Gap of a frustration-free condensate with 3 modes

N bosons with annihilators a, b, c have the Hamiltonian H/N, where H = B₁†B₁ + B₂†B₂ + B₃†B₃ and
B₁ = a² − ac
B₂ = ab − b²
B₃ = ac − c²
Bound the least nonzero level Δ as N → ∞.

All bounds are rounded outwards (lower ones down, upper ones up). The percentage width comes from the printed bounds.

H is a sum of positive terms hᵢⱼ, one for each pair of particles. On monomials in the creation operators it acts by differentiation, and is an integer matrix. Two particles: H = [[2,−1,0], [−2,2,−2], [0,−1,2]] on a²,ac,c²; H = [[1,−2], [−1,2]] on ab,b²; and H = 0 on any other pair. So a pair term has norm 4.

Upper bounds. A condensate φ on which every B vanishes has zero energy. Move one boson to an eigenvector of the weighted sum of ∇B∇Bᵀ/|φ|². That state is an eigenstate of H/N up to an error of order 1/√N, so each nonzero eigenvalue x is at least Δ. For example, by amplitudes a:b:c,
1:0:1 has [[2,0,−2], [0,1,0], [−2,0,2]]/2, x(2x − 1)(x − 2) = 0, so Δ ≤ 1/2.
1:1:1 has [[3,−1,−2], [−1,1,0], [−2,0,2]]/3, x(3x² − 6x + 2) = 0, so Δ ≤ (3 − √3)/3 ≤ 0.4227.

Lower bounds. H² sums products of pair terms that coincide (≥ 0), share one particle (T) or are disjoint (R ≥ 0). If T + tR ≥ κH for n particles and some fixed t, averaging over the n-subsets of N particles gives T + tR(n − 3)/(N − 3) ≥ κH(N − 2)/(n − 2). For large N the left side is at most H², so Δ ≥ κ/(n − 2). For n = 3, κ is the least generalized eigenvalue away from the zero mode. On the classes of connected states on which H acts:
a³,a²c,ac²,c³: H = [[6,−2,0,0], [−6,6,−4,0], [0,−4,6,−6], [0,0,−2,6]], T = [[30,−16,6,0], [−48,42,−32,18], [18,−32,42,−48], [0,6,−16,30]], (κ − 2)(κ − 5)(κ − 8) = 0, κ = 2
a²b,ab²,abc,b³,b²c,bc²: H = [[4,−2,−1,0,0,0], [−2,4,0,−6,0,0], [−2,0,3,0,−2,−2], [0,−2,0,6,0,0], [0,0,−1,0,2,0], [0,0,−1,0,0,2]], T = [[10,−10,−3,12,2,0], [−10,20,2,−42,0,0], [−6,4,4,0,−4,−2], [4,−14,0,30,0,0], [2,0,−2,0,0,2], [0,0,−1,0,2,0]], κ⁵ − 6κ⁴ − 5κ³ + 32κ² + 2κ − 20 = 0, κ = −2.144
That proves nothing.
For n = 4, t = 1, κ is the least generalized eigenvalue away from the zero mode. On the classes of connected states on which H acts:
a⁴,a³c,a²c²,ac³,c⁴: H = [[12,−3,0,0,0], [−12,12,−6,0,0], [0,−9,12,−9,0], [0,0,−6,12,−12], [0,0,0,−3,12]], T + R = [[144,−60,16,0,0], [−240,192,−120,48,0], [96,−180,208,−180,96], [0,48,−120,192,−240], [0,0,16,−60,144]], (κ − 4)(3κ − 28)(3κ − 44)(κ − 20) = 0, κ = 4
the 10 states connected to a³b: κ = −1.102
That proves nothing.

Lower bounds on Δ as n grows. Knabe's version uses only the n-particle gap ε and the pair term's norm, and the other columns are κ/(n − 2):
n | largest matrix | gap ε of H ≥ | Knabe (ε − 4)/(n − 2) | t = 0 | t = 1 | t = 100 | seconds
3 | 6 | 0.8342 | none | fails (≈ −2.1) | fails (≈ −2.1) | fails (≈ −2.1) | 0.01
4 | 10 | 1.555 | none | fails (≈ −1.1) | fails (≈ −0.55) | fails (≈ −0.30) | 0.01
5 | 15 | 2.041 | none | fails (≈ −0.54) | fails (≈ −0.21) | fails (≈ −0.098) | 0.01
7 | 28 | 2.558 | none | fails (≈ −0.14) | fails (≈ −0.053) | 0.0906 | 0.02
10 | 55 | 3.159 | none | fails (≈ −0.027) | 0.0337 | 0.242 | 0.03
15 | 120 | 4.392 | 0.0301 | 0.00629 | 0.113 | 0.365 | 0.08
25 | 325 | 7.996 | 0.173 | 0.0259 | 0.220 | 0.4179 | 0.7

So 0.4179 ≤ Δ ≤ 0.4227, a width of 1.1% of the upper bound. A worst state (uncertified) at n = 25, t = 100 has mean composition 33:33:34%, against 33:33:33% (100% in all before rounding) for the best condensate above.